A nuclear rotor with a frozen quasiparticle at spin 21/2: bounds from sums of squares

A rigid core with rotational constants a_k = 2, 6, 1 carries a fixed angular momentum j = (0, 0, 13/2). Its energy is Σ a_k (S_k − j_k)², less the constant 42.25. On the 22 states of S = 21/2, with [S_x, S_y] = iS_z,
H = 2 S_x² + 6 S_y² + S_z² − 13 S_z.
Bound the lowest eigenvalue E.

Bounds are rounded outwards (lower ones down, upper ones up). Gaps and percentages come from the printed numbers, unless stated otherwise.

A coherent state along the unit vector n has ⟨S_x²⟩ = 105 n_x² + 5.25, so ⟨H⟩ = 210 n_x² + 630 n_y² + 105 n_z² − 136.5 n_z + 47.25. At n = (0, 0, 1), E ≤ 15.75. At the unrounded minimum the curvatures of ⟨H⟩/S are 33.00 and 113.0, so harmonic fluctuations would lower its 15.750 by (√113.0 − √33.00)²/4, to 9.783 (uncertified). With m the projection on the unrounded best n, the states m = 19/2 and 17/2 lie 73.0 and 140 above m = 21/2, and |⟨21/2|H|17/2⟩| ≈ 29.0. Mixing m ≥ 17/2 gives E ≤ 9.988, m ≥ 13/2 gives E ≤ 9.328, m ≥ 5/2 gives E ≤ 9.250 and m ≥ −11/2 gives E ≤ 9.249.

Berezin–Lieb. H is an integral over coherent-state projectors, which resolve the identity, of a function found by S_x → 11.5 n_x and S_x² → 11.5·12 n_x² − 5.75. So E is at least that function's minimum on the sphere. The function is 276 n_x² + 828 n_y² + 138 n_z² − 149.5 n_z − 51.75. Adding −63.48 (n² − 1) and completing squares, E ≥ −51.75 + 63.48 − 74.75²/74.52 ≥ −63.26.

Real squares. Adding −0.4 times the Casimir S_x² + S_y² + S_z² = 120.75 gives H − 48.3 = 1.6 S_x² + 5.6 S_y² + 0.6 S_z² − 13 S_z. Completing each square, E ≥ 48.3 − 6.5²/0.6 ≥ −22.12. Equality would need the sharp values S_x = 0, S_y = 0 and S_z ≈ 10.8, against ΔS_x ΔS_y ≥ |⟨S_z⟩|/2 ≈ 5.4.

Complex squares are positive too, and bring in the commutators:
A = 1.49 S_x + 2.86 iS_y, A†A = 2.2201 S_x² + 8.1796 S_y² − 4.2614 S_z,
B = 0.49 S_z − 5.07, B†B = 0.2401 S_z² − 4.9686 S_z + 25.7049.
With −0.51 times the Casimir,
H − 61.5825 = 1.49 S_x² + 5.49 S_y² + 0.49 S_z² − 13 S_z = A†A/1.49 + B†B/0.49 + r S_y² − 5.07²/0.49,
where r = 5.49 − 2.86²/1.49 ≈ 0.00034 > 0. So E ≥ 61.5825 − 5.07²/0.49 ≥ 9.12.

Diagonalization gives E ≤ 9.24895, which is about 6.50 below the best coherent state's 15.750. Gaps are shares of that 6.50. The ground state's unrounded moments give ⟨A†A/1.49⟩ ≈ 0.0034, ⟨B†B/0.49⟩ ≈ 0.12 and ⟨r S_y²⟩ ≈ 0.00092. The harmonic estimate is too high by 8.2%. The best sums of squares of polynomials of degree d in the spin give these bounds, beside the (uncertified) moments of their dual solutions. Each row has its own certificate, which isn't printed, so d = 1 can beat the rounded squares above.
d | operators | E ≥ | gap | ⟨S_x²⟩ | ⟨S_y²⟩ | ⟨S_z²⟩ | ⟨S_z⟩ | time
1 | 4 | 9.12557 | 1.9% | 9.98 | 2.71 | 108.06 | 10.40 | 20 ms
2 | 9 | 9.24883 | 0.0018% | 9.83 | 2.74 | 108.17 | 10.39 | 60 ms
exact | – | 9.24894 | – | 9.83 | 2.74 | 108.17 | 10.39 | –

For other spins, with the linear terms multiplied by S/10.5, the energy, that scale and each method's gap are below. The row S = 21/2 uses the figures above, and the others unrounded ones.
S | E ≤ | scale | Berezin–Lieb | real squares | d = 1 | d = 2
5/2 | 6.79 | 1.73 | 1122% | 417% | 4.2% | 0.84%
5 | 10.85 | 3.20 | 1124% | 461% | 3.3% | 0.031%
21/2 | 9.25 | 6.50 | 1116% | 483% | 1.9% | 0.0018%
21 | −33.82 | 12.8 | 1109% | 492% | 1.0% | ≤0.01%
42 | −277.48 | 25.5 | 1105% | 496% | 0.52% | ≤0.01%